Ground-state bootstrap of a double well coupled to two harmonic modes

On the whole of ℝ³, with ħ = 1, H = ½(p_x² + p_y² + p_z²) + V and
  V = 0.5(x² − 1)² + 0.5(y − x)² + 0.5(z − y)².
Bound the ground energy E₀ on both sides.

Bounds, including derived ones, are rounded outwards (lower ones down, upper ones up). Widths, growth factors and percentages come from the printed numbers, and keep two significant digits.

Expanded, V = 0.5x⁴ − 0.5x² − xy + y² − yz + 0.5z² + 0.5. The ground state is invariant under (x, y, z) → (−x, −y, −z). The partial derivatives of V are
  V_x = 2x³ − x − y
  V_y = −x + 2y − z
  V_z = −y + z
Stationarity, ⟨[H, O]⟩ = 0, gives
  O = xp_x: ⟨p_x²⟩ = 2⟨x⁴⟩ − ⟨x²⟩ − ⟨xy⟩
  O = yp_y: ⟨p_y²⟩ = −⟨xy⟩ + 2⟨y²⟩ − ⟨yz⟩
  O = zp_z: ⟨p_z²⟩ = −⟨yz⟩ + ⟨z²⟩
  O = xp_y − yp_x: −2⟨x³y⟩ − ⟨x²⟩ + 3⟨xy⟩ − ⟨xz⟩ + ⟨y²⟩ = 0
  O = xp_z − zp_x: −2⟨x³z⟩ − ⟨xy⟩ + 2⟨xz⟩ + ⟨yz⟩ = 0
So E₀ = ⟨ε⟩, with ε = 1.5x⁴ − x² − 2xy + 2y² − 2yz + z² + 0.5.

Every state has ⟨O†O⟩ ≥ 0, and the ground state also has ⟨O†[H, O]⟩ ≥ 0, as O cannot lower its energy. For O = ∂_x + W, with a polynomial W, these are ⟨P⟩ ≥ 0 and ⟨N⟩ ≥ 0, where
  P = xV_x + W² − W_x, N = ½V_xx − 2WV_x + 0.5|∇W|², and likewise in the other variables.

From below:
  O = ∂_x + 0.9x − 0.5y − 0.1z: P₁ = 2x⁴ − 0.19x² − 1.9xy − 0.18xz + 0.25y² + 0.1yz + 0.01z² − 0.9
  O = ∂_y − 0.5x + 1.2y − 0.5z: P₂ = 0.25x² − 2.2xy + 0.5xz + 3.44y² − 2.2yz + 0.25z² − 1.2
  O = ∂_z − 0.1x − 0.5y + 0.8z: P₃ = 0.01x² + 0.1xy − 0.16xz + 0.25y² − 1.8yz + 1.64z² − 0.8
  ε − 0.5P₁ − 0.5P₂ − 0.5P₃ = 0.5x⁴ − 1.035x² − 0.08xz + 0.03y² − 0.05yz + 0.05z² + 1.95
This equals 1.34 + Σ vᵀGv, where the positive pivots of G's Gaussian elimination show that it is a sum of squares:
  v = (x², 1), G = [0.5, −0.5475; −0.5475, 0.61], pivots ≈ 0.50, 0.010
  v = (z, y, x), G = [0.05, −0.025, −0.04; −0.025, 0.03, 0; −0.04, 0, 0.06], pivots ≈ 0.050, 0.018, 0.0051
Hence E₀ ≥ 1.34.

Give weight 1 to x and weight 2 to y, z and each momentum. Both conditions, for all O up to a total weight, and stationarity, for products of two such O, form a semidefinite program in the moments. Its least and greatest ⟨H⟩ bound E₀, and its duals are checked exactly. The width between the bounds is relative to the zero-point energy, E₀ − min V ≈ 1.83.

constraints | free moments | lower | upper | width | seconds
⟨V⟩ with position moments only | 7 | 0 | none | — | 0.02
weight 2, without ⟨O†[H, O]⟩ ≥ 0 | 6 | 1.41 | none | — | 0.03
weight 2 (8 operators) | 6 | 1.41 | 1.97 | 0.31 | 0.06
weight 3 (14 operators) | 15 | 1.811 | 1.94 | 0.070 | 0.1
weight 4 (35 operators) | 31 | 1.82884 | 1.82924 | 2.2×10⁻⁴ | 0.3
weight 5 (56 operators) | 69 | 1.8289824 | 1.8289852 | 1.5×10⁻⁶ | 1
weight 6 (112 operators) | 107 | 1.82898408 | 1.82898409 | 5.5×10⁻⁹ | 12

Trial states give E₀ ≤ 2.04 (Hartree product) and E₀ ≤ 1.82898413 (24 oscillator states a variable). The bootstrap's upper bound passes the first at weight 2.

With constraints left out at weight 4, each bound's distance from the opposite end of the best interval, [1.82898408, 1.82898409], grows by the factor in brackets:

restriction | lower | upper
momenta appear in no product | 1.802 (×190) | 1.97 (×550)
no O above weight 2 mixes variables | 1.8265 (×17) | 1.885 (×220)
⟨O†O⟩ only without momenta | 1.45 (×2600) | 1.879 (×200)
⟨O†[H, O]⟩ ≥ 0 only to weight 3, stationarity kept | 1.811 (×120) | 1.94 (×430)
no O of weight 4 acts on x | 1.812 (×120) | 1.910 (×320)

The same constraints bound other means. The further columns are uncertified.

mean of | certified at weight 4 | a loose optimum at weight 2, without ⟨O†[H, O]⟩ ≥ 0 | Hartree product state
x² | [0.56274, 0.56365] | 1.06 | 0.45
y² | [0.67299, 0.67383] | 1.07 | 0.35
z² | [0.85619, 0.85701] | 1.23 | 0.50
xy | [0.29501, 0.29589] | 0.73 | 0 within 10⁻⁴
yz | [0.42527, 0.42610] | 0.81 | 0 within 10⁻⁴
xz | [0.24208, 0.24294] | 0.65 | 0 within 10⁻⁴
x⁴ | [0.7534, 0.7547] | 1.12 | 0.52
p_x² | [0.64901, 0.64980] | 0.46 | 0.59

The covariance of x and y is in [0.29501, 0.29589], so they are correlated. The variance of z is at least 0.856, so the dipole sum rule makes its polarizability at least 4 × 0.856² ≥ 2.930. A Gaussian with variances 0.41, 0.35 and 0.5 gives E₀ ≤ 2.060, above the best upper bound by 13% of the zero-point energy.